Consistent marginals for a spin-(½, 1, ½) Heisenberg strip with three sites, two triangles and four squares per cell

Each cell n ∈ ℤ has spins aₙ, bₙ and cₙ of lengths ½, 1 and ½ (ħ = 1), and

H = Σₙ [aₙ·bₙ + bₙ·cₙ + aₙ·aₙ₊₁ + cₙ·cₙ₊₁ + aₙ·bₙ₊₁ + bₙ·cₙ₊₁ + 0.5 cₙ·aₙ₊₁].

Bound the ground-state energy per cell, e, by requiring a cluster's density matrix to look translation invariant.

Gaps and percentages come from the printed, rounded numbers, unless stated otherwise.

On the consecutive sites b₁, c₁, a₂, b₂, c₂, a₃, b₃ (written b₁…b₃), sharing each term equally among its copies gives

K = (1/2) (a₂·b₂ + a₃·b₃ + b₁·c₁ + b₂·c₂) + a₂·a₃ + c₁·c₂ + a₂·b₃ + b₁·c₂ + (1/4) (c₁·a₂ + c₂·a₃),

whose translates add up to H. The lowest sectors of K begin at −2.777 for total spin 1 (30 multiplets), −2.620 for 2 (29) and −2.469 for 3 (17). So e ≥ −2.777 (bounds are verified and rounded outwards). Averaged over translations, the true state has the same reduced density matrix (marginal) on b₁…b₂ and b₂…b₃, and minimizing ⟨K⟩ under that condition raises the bound to −2.638. To see what matters, each row below requires one more operator to have the same mean on all its copies in the cluster. Each was picked for its gain and simplicity, from up to 13 tried at that step.

operator | copies' means in the previous optimal density matrix | e ≥ | part of the full gain so far | lost if only this row is dropped (from unrounded values)
aₙ·bₙ | −0.50, −0.98 | −2.729 | 35% | 55%
bₙ·cₙ | −0.97, −0.50 | −2.688 | 64% | 55%
bₙ·aₙ₊₁ | −0.08, 0.18 | −2.673 | 75% | 24%
cₙ·bₙ₊₁ | 0.26, −0.11 | −2.640 | 99% | 24%

The multipliers of these conditions add terms that cancel between translates. Rounded, they give the certificate

K′ = 0.67 a₂·b₂ + 0.33 a₃·b₃ + 0.33 b₁·c₁ + 0.67 b₂·c₂ + a₂·a₃ + c₁·c₂ + a₂·b₃ + b₁·c₂ + 0.25 c₁·a₂ + 0.25 c₂·a₃ − 0.12 b₁·a₂ + 0.12 b₂·a₃ + 0.12 c₁·b₂ − 0.12 c₂·b₃.

The lowest sectors of K′ begin at −2.641 for total spin 1, −2.639 for 2 and −2.631 for 3. So e ≥ −2.641. The last row's −2.640 uses the multipliers before rounding, and the full −2.638 uses all the conditions, in separate certificates.

Matrix-product states of bond dimension χ give e ≤ −2.002 (χ = 2), −2.152 (χ = 4), −2.468 (χ = 8), −2.473 (χ = 16) and −2.474 (χ = 32). The best product state found has −1.570, so the correlation energy is about 0.904. The table's three lower bounds impose no condition, equal means for the terms of H, and equal marginals. The gap from the third to −2.474 is given relative to the correlation energy.

best cluster tried of each length | states | no condition | terms of H | marginals | gap | time
a₁…c₂ | 144 | −2.862 | −2.809 | −2.809 | 37% | 0.07 s
b₁…b₃ | 432 | −2.777 | −2.688 | −2.638 | 18% | 0.1 s
a₁…b₃ | 864 | −2.761 | −2.615 | −2.573 | 11% | 0.2 s
a₁…c₃ | 1728 | −2.697 | −2.529 | −2.509 | 3.9% | 0.4 s
a₁…a₄ | 3456 | −2.861 | −2.525 | −2.490 | 1.8% | 2 s

Hence −2.490 ≤ e ≤ −2.474. The lower bound comes from the marginals on a₁…a₄, by a separate certificate that is not printed. On a₁…a₄, operators outside H close 69% of the gap left at −2.525.

uncertified mean (a selection) | optimum on 7 spins | on 10 | trial state
aₙ·bₙ | −0.563 | −0.627 | −0.649
bₙ·cₙ | −0.563 | −0.627 | −0.649
aₙ·aₙ₊₁ | 0.043 | 0.102 | 0.107
cₙ·cₙ₊₁ | 0.043 | 0.101 | 0.107
aₙ·bₙ₊₁ | −0.787 | −0.698 | −0.682
bₙ·cₙ₊₁ | −0.787 | −0.691 | −0.682
cₙ·aₙ₊₁ | −0.051 | −0.100 | −0.053
bₙ·aₙ₊₁ | −0.113 | −0.001 | −0.034

The optimum has entropy 3.26 bits on b₁…b₃ but 3.82 on b₁…b₂, a drop that no translation-invariant state can have. On a₁…a₄ the drop is 0.44 bits.

With coefficient g on O = cₙ·aₙ₊₁, equal marginals within a₁…c₃ and freshly optimized trial states with χ ≤ 16 give:

g | e ≥ | e ≤ | product state | gap | ⟨O⟩ at the optimum | in the trial state
0.25 | −2.484 | −2.467 | −1.518 | 1.8% | −0.071 | −0.006
0.5 | −2.509 | −2.473 | −1.570 | 4.0% | −0.131 | −0.049
0.75 | −2.549 | −2.492 | −1.628 | 6.6% | −0.189 | −0.098
1 | −2.603 | −2.523 | −1.687 | 9.6% | −0.245 | −0.152
1.5 | −2.751 | −2.626 | −1.809 | 15% | −0.344 | −0.261